Bosons with three-body repulsion on the face-centred cubic lattice at filling 2

Each site of the infinite face-centred cubic lattice holds any number of bosons, n = b†b. A site has 12 neighbours.
H = −Σ_⟨ij⟩ K_ij + Σ u_i, with K_ij = b_i†b_j + h.c. and u = 50n(n − 1) + (200/3)n(n − 1)(n − 2).
Bound e, the lowest energy per site at mean density ⟨n⟩ = 2.

Bounds and percentage ranges are rounded outwards (lower ends down, upper ends up). Gaps and other percentages come from the printed numbers.

Anderson's bound writes H as a sum of overlapping cluster Hamiltonians h, each at least its lowest level. A chemical potential handles the density: replacing u by v = u − 122n shifts e by −244. Each h conserves N = Σ n, so small N can be diagonalized (levels at or near the minimum are rounded down, to certified floors). For the tail of large N, h is bounded by a sum of one-site floors, since ±K_ij ≤ n_i + n_j.
A bond has h = −K₁₂ + (1/12)(v₁ + v₂). On |2, 2⟩, |3, 1⟩, |4, 0⟩ (symmetrized) it is [−24, −2√3, 0; −2√3, 53/3, −2; 0, −2, 428/3]. For N = 0…4 the lowest levels are 0, −11.167, −20.788, −24.224, −24.2862. For whole n the floor is (50/9)n³ − 12.5n² − (38/9)n ≥ 40n − 571/6 on each end, so h ≥ 40N − 571/3, which is at least 9.6666 from N = 5 on. So e ≥ 244 + 6 × (−24.2862) ≥ 98.282.

For the star of bonds around a site, let h be 0.93u − 321.1n at the centre, plus the mean of 0.07u − 8.6n − 6K over its 12 neighbours. For N = 0…29 the lowest levels are 0, −321.109, −549.226, −550.007, −550.779, −551.542, −552.295, −553.038, −553.771, −554.493, −555.203, −555.901, −556.585, −557.255, −557.909, −558.175, −558.415, −558.63, −558.822, −558.992, −559.139, −559.265, −559.368, −559.45, −559.509, −559.547, −559.5623, −556.967, −554.338, −551.675, and none is below −548.980 from there to N = 36. For whole n the floor is 62n³ − 139.5n² − 249.6n ≥ 3n − 567.2 on the centre and (7/18)n³ − 0.875n² − (263/360)n ≥ 3n − 257/30 on each of 12 tips, so h ≥ 3N − 670, which is at least −559 from N = 37 on. The stars add up to H with u replaced by u − 329.7n, so e ≥ 659.4 − 559.5623 ≥ 99.837.

Trial states bound e from above. The best Gutzwiller product of one-site states that was found has n = 2. On-site energy 100 and hopping 0 give e ≤ 100.000. Products of clusters of 2 sites, holding 1/12 of the bonds, give 99.989. Those of 3 sites, holding 1/6 of the bonds, give 99.976. Those of 4 sites, holding 1/4 of the bonds, give 99.964. A pair gas starts from n = 2 everywhere, with energy 100. Exciting a bond to (|3, 1⟩ + |1, 3⟩)/√2 costs Δ = 500, with matrix element τ = 2√3. Let ψ be the square root of a distribution that excites disjoint bonds with weight y² each, y = 0.0069. As ψ ≥ 0 and no off-diagonal element of H is positive, other hops can be dropped, and a bond that is excited with probability w adds at most w(Δ − 2τ/y). The monomer–dimer recursion gives w ≥ 0.00004755. With 6 bonds per site that adds at most −0.143, so e ≤ 99.857.

In the table, a cluster's bonds first have equal weights within a class, each with its share of its ends. Then each u, n and bond gets its own weight. The chemical potential is optimized for every entry. Sectors up to the listed N are certified one by one, on symmetric states, which hold the lowest level by Perron–Frobenius. A 4-clique is four mutually bonded sites, and also counts as two triangles on one bond. An asterisk means that the tail's floor is reached, so a higher N could do better. Gaps from the reweighted bounds to 99.857 are relative to T = 0.286, the size of the retained hopping energy in the pair gas.
clusters | sites | N ≤ | states in the largest sector | e ≥ (equal) | e ≥ (reweighted) | gap | seconds
bonds | 2 | 24 | 13 | 98.282 | 98.282 | 551% | 0.04
triangles | 3 | 9 | 12 | 99.085 | 99.085 | 270% | 0.03
4-cliques | 4 | 12 | 34 | 99.375 | 99.375 | 169% | 0.03
two triangles on one bond | 4, 4, 4 | 12 | 140 | 99.312 | 99.375 | 169% | 0.5
stars | 13 | 35 | 62458 | 99.728 | 99.837* | 7.0% | 520

For the stars, leaving the weights of n or of u unoptimized gives 99.769 or 99.731. With all weights free, also making equivalent sites agree on every P(n) up to n = 5 adds nothing visible. Thus 99.837 ≤ e ≤ 99.857, and the Gutzwiller bound is too high by 50% to 57% of T.

With the hopping scaled by s, using reweighted 4-cliques (the Gutzwiller bound stays at 100):
s | e ≥
1/4 | 99.963
1/2 | 99.850
3/4 | 99.655
5/4 | 99.004
3/2 | 98.537
2 | 97.293
As e is concave in s, the true hopping energy at s = 1 is at least (97.293 − 99.857)/1 = −2.564 and at most (99.857 − 99.963)/0.75 < −0.141.